Ising model on the breathing kagome lattice, with J₁, J₂ and J₄′

The infinite breathing kagome lattice has sites (0,0), (2,0), (0,2), repeated with periods (5,0) and (0,5), with metric R² = x² + xy + y². Each site has a spin σ = ±1, and H = Σ J σᵢσⱼ, counting each pair once, with couplings labelled by symmetry class.

class | R² | example | pairs per site
1 | 4 | (0,0) to (2,0) | 1
2 | 9 | (−3,0) to (0,0) | 1
4′ | 25 | (0,2) to (5,2) | 1

Bound the ground-state energy per site, E₀, for (J₁, J₂, J₄′) = (5, −1, −1), (3, 1, 2), (2, 1, −2), (−3, 1, 1) and (1, −1, 1).

With spatial averages C = ⟨σᵢσⱼ⟩, the energy per site is E = J₁C₁ + J₂C₂ + J₄′C₄′. An inequality that holds in every state of a small cluster can be averaged over all the cluster's symmetry images. That makes it a linear constraint on these moments in any configuration, periodic or not. Below, a, b, c, … are the values on a cluster's sites, in order, and brackets give the classes of their pairs. Each step adds a constraint that the last optimum violates, and minimizes E again. The steps were picked from a wider search, with the final certificate known.

For (5, −1, −1), E = 5C₁ − C₂ − C₄′. Term by term, E ≥ −7 at the moments (C₁, C₂, C₄′) = (−1, 1, 1).
On the equilateral triangle a (0,0), b (2,0), c (0,2) [all pairs in class 1], ⟨(a+b+c)²⟩ = 3 + 6C₁ ≥ 1, as the sum is odd, so L₁ = 1 + 3C₁ ≥ 0. It was −2 at the last optimum; now linear programming gives E ≥ −11/3 at (−1/3, 1, 1).
On the 4-site cluster a (0,2), b (0,5), c (5,0), d (2,0) [da in class 1; ab, cd in 2; bc in 4′], one of a = b, b = c, c = d, d ≠ a must fail. Their failure rates obey 2(1 − C₂)/2 + (1 − C₄′)/2 + (1 + C₁)/2 ≥ 1, or L₂ = 2 + C₁ − 2C₂ − C₄′ ≥ 0. It was −4/3; now E ≥ −3 at (−1/3, 1/3, 1).
On a (5,2), b (2,5), c (2,0), d (0,2) [cd in 1; ab in 2; bc, da in 4′], one of a = b, b = c, c ≠ d, d = a must fail. Their failure rates obey (1 − C₂)/2 + 2(1 − C₄′)/2 + (1 + C₁)/2 ≥ 1, or L₃ = 2 + C₁ − C₂ − 2C₄′ ≥ 0. It was −2/3; now E ≥ −25/9 at (−1/3, 5/9, 5/9).
The certificate is E + 25/9 = (13/9)L₁ + (1/3)L₂ + (1/3)L₃, in which no term is negative. From above, a search of periodic cells suggests σ = −1 only where x − y ≡ 0, 2, 3, 7, 8, 10, 13, 20, 27 mod 30 (18-site cell). Per cell 12 of 18, 4 of 18 and 4 of 18 pairs are antiparallel, which matches the optimum, so E₀ = −25/9.
Relative to the ordering energy (a uniformly random configuration’s energy minus this one’s), 25/9, the gap went 152%, 32%, 8.0%, 0, and dropping one constraint reopens it to 104% (L₁), 8.0% (L₂) or 8.0% (L₃). For general couplings the multipliers are (3J₁ + J₂ + J₄′)/9 on L₁, (J₄′ − 2J₂)/3 on L₂ and (J₂ − 2J₄′)/3 on L₃. Varying J₄′ alone, the proof holds for −2 ≤ J₄′ ≤ −1/2. Below −2 the structure is beaten by σ = −1 only where y ≡ 2 mod 5 (3-site cell), with moments (−1/3, −1/3, 1). Above −1/2 it is beaten by σ = −1 only where y ≡ 0, 7 mod 10 (6-site cell), with moments (−1/3, 1, −1/3).

For (3, 1, 2), E = 3C₁ + C₂ + 2C₄′. With L₁ to L₃, E ≥ −4 at (−1/3, −1, −1).
On (0,−3), (−3,0), (0,0) [all pairs in class 2], (a+b+c)² ≥ 1 gives L₄ = 1 + 3C₂ ≥ 0. It was −2; now E ≥ −10/3 at (−1/3, −1/3, −1).
The certificate is E + 10/3 = L₁ + (1/3)L₄ + 2(1 + C₄′). Take σ = −1 only at (5,−3), (−3,0), (0,0), (5,0), (0,2), (2,5), with periods (10,0), (0,10) (12-site cell). Per cell 8 of 12, 8 of 12 and 12 of 12 pairs are antiparallel, which matches the optimum, so E₀ = −10/3.
Relative to the ordering energy, 10/3, the gap went 20%, 0, and dropping one constraint reopens it to 60% (L₁) or 20% (L₄). The simpler choice of σ = −1 only where y ≡ 0, 7 mod 10 (6-site cell) has moments (−1/3, 1, −1/3), so the certificate's nonzero terms are L₄ = 4 and 1 + C₄′ = 2/3, and it lies (1/3)·4 + 2·(2/3) = 8/3 above the lower bound.

For (2, 1, −2), E = 2C₁ + C₂ − 2C₄′. With L₁ to L₄, E ≥ −3 at (−1/3, −1/3, 1).
The certificate is E + 3 = (2/3)L₁ + (1/3)L₄ + 2(1 − C₄′). Take σ = −1 only where y ≡ 2 mod 5 (3-site cell). Per cell 2 of 3, 2 of 3 and 0 of 3 pairs are antiparallel, which matches the optimum, so E₀ = −3.
Relative to the ordering energy, 3, dropping one constraint reopens the gap to 22% (L₁) or 22% (L₄). For general couplings the multipliers are J₁/3 on L₁, J₂/3 on L₄ and −J₄′ on (1 − C₄′). Varying J₂ alone, the proof holds for J₂ ≥ 0.

For (−3, 1, 1), E = −3C₁ + C₂ + C₄′. With L₁ to L₄, E ≥ −13/3 at (1, −1/3, −1).
On a (−5,2), b (−3,0), c (0,0), d (0,2) [ab, cd in 1; bc in 2; da in 4′], one of a = b, b = c, c = d, d ≠ a must fail. Their failure rates obey 2(1 − C₁)/2 + (1 − C₂)/2 + (1 + C₄′)/2 ≥ 1, or L₅ = 2 − 2C₁ − C₂ + C₄′ ≥ 0. It was −2/3; now E ≥ −11/3 at (1, −1/3, −1/3).
The certificate is E + 11/3 = (2/3)L₄ + L₅ + (1 − C₁). Take σ = −1 only where y ≡ 0 mod 2 (6-site cell). Per cell 0 of 6, 4 of 6 and 4 of 6 pairs are antiparallel, which matches the optimum, so E₀ = −11/3.
Relative to the ordering energy, 11/3, the gap went 18%, 0, and dropping one constraint reopens it to 36% (L₄) or 18% (L₅). As C₄′ = −1/3 + (1/3)L₄ + L₅ − 2(1 − C₁), any configuration within ε of E₀ has −1/3 − 2ε ≤ C₄′ ≤ −1/3 + ε.

For (1, −1, 1), E = C₁ − C₂ + C₄′. With L₁ to L₅, E ≥ −7/3 at (−1/3, 1, −1).
On the sites of L₃, one of a = b, b ≠ c, c ≠ d, d ≠ a must fail. Their failure rates obey (1 − C₂)/2 + 2(1 + C₄′)/2 + (1 + C₁)/2 ≥ 1, or L₆ = 2 + C₁ − C₂ + 2C₄′ ≥ 0. It was −4/3; now E ≥ −5/3 at (−1/3, 1, −1/3).
The certificate is E + 5/3 = (1/6)L₁ + (1/2)L₆ + (1/2)(1 − C₂). Take σ = −1 only where y ≡ 0, 7 mod 10 (6-site cell). Per cell 4 of 6, 0 of 6 and 4 of 6 pairs are antiparallel, which matches the optimum, so E₀ = −5/3.
Relative to the ordering energy, 5/3, the gap went 40%, 0, and dropping one constraint reopens it to 8.0% (L₁) or 40% (L₆). As C₄′ = −1/3 − (1/6)L₁ + (1/2)L₆ − (1/2)(1 − C₂), any configuration within ε of E₀ has −1/3 − ε ≤ C₄′ ≤ −1/3 + ε.

The searches whose results were kept took 0.4 s.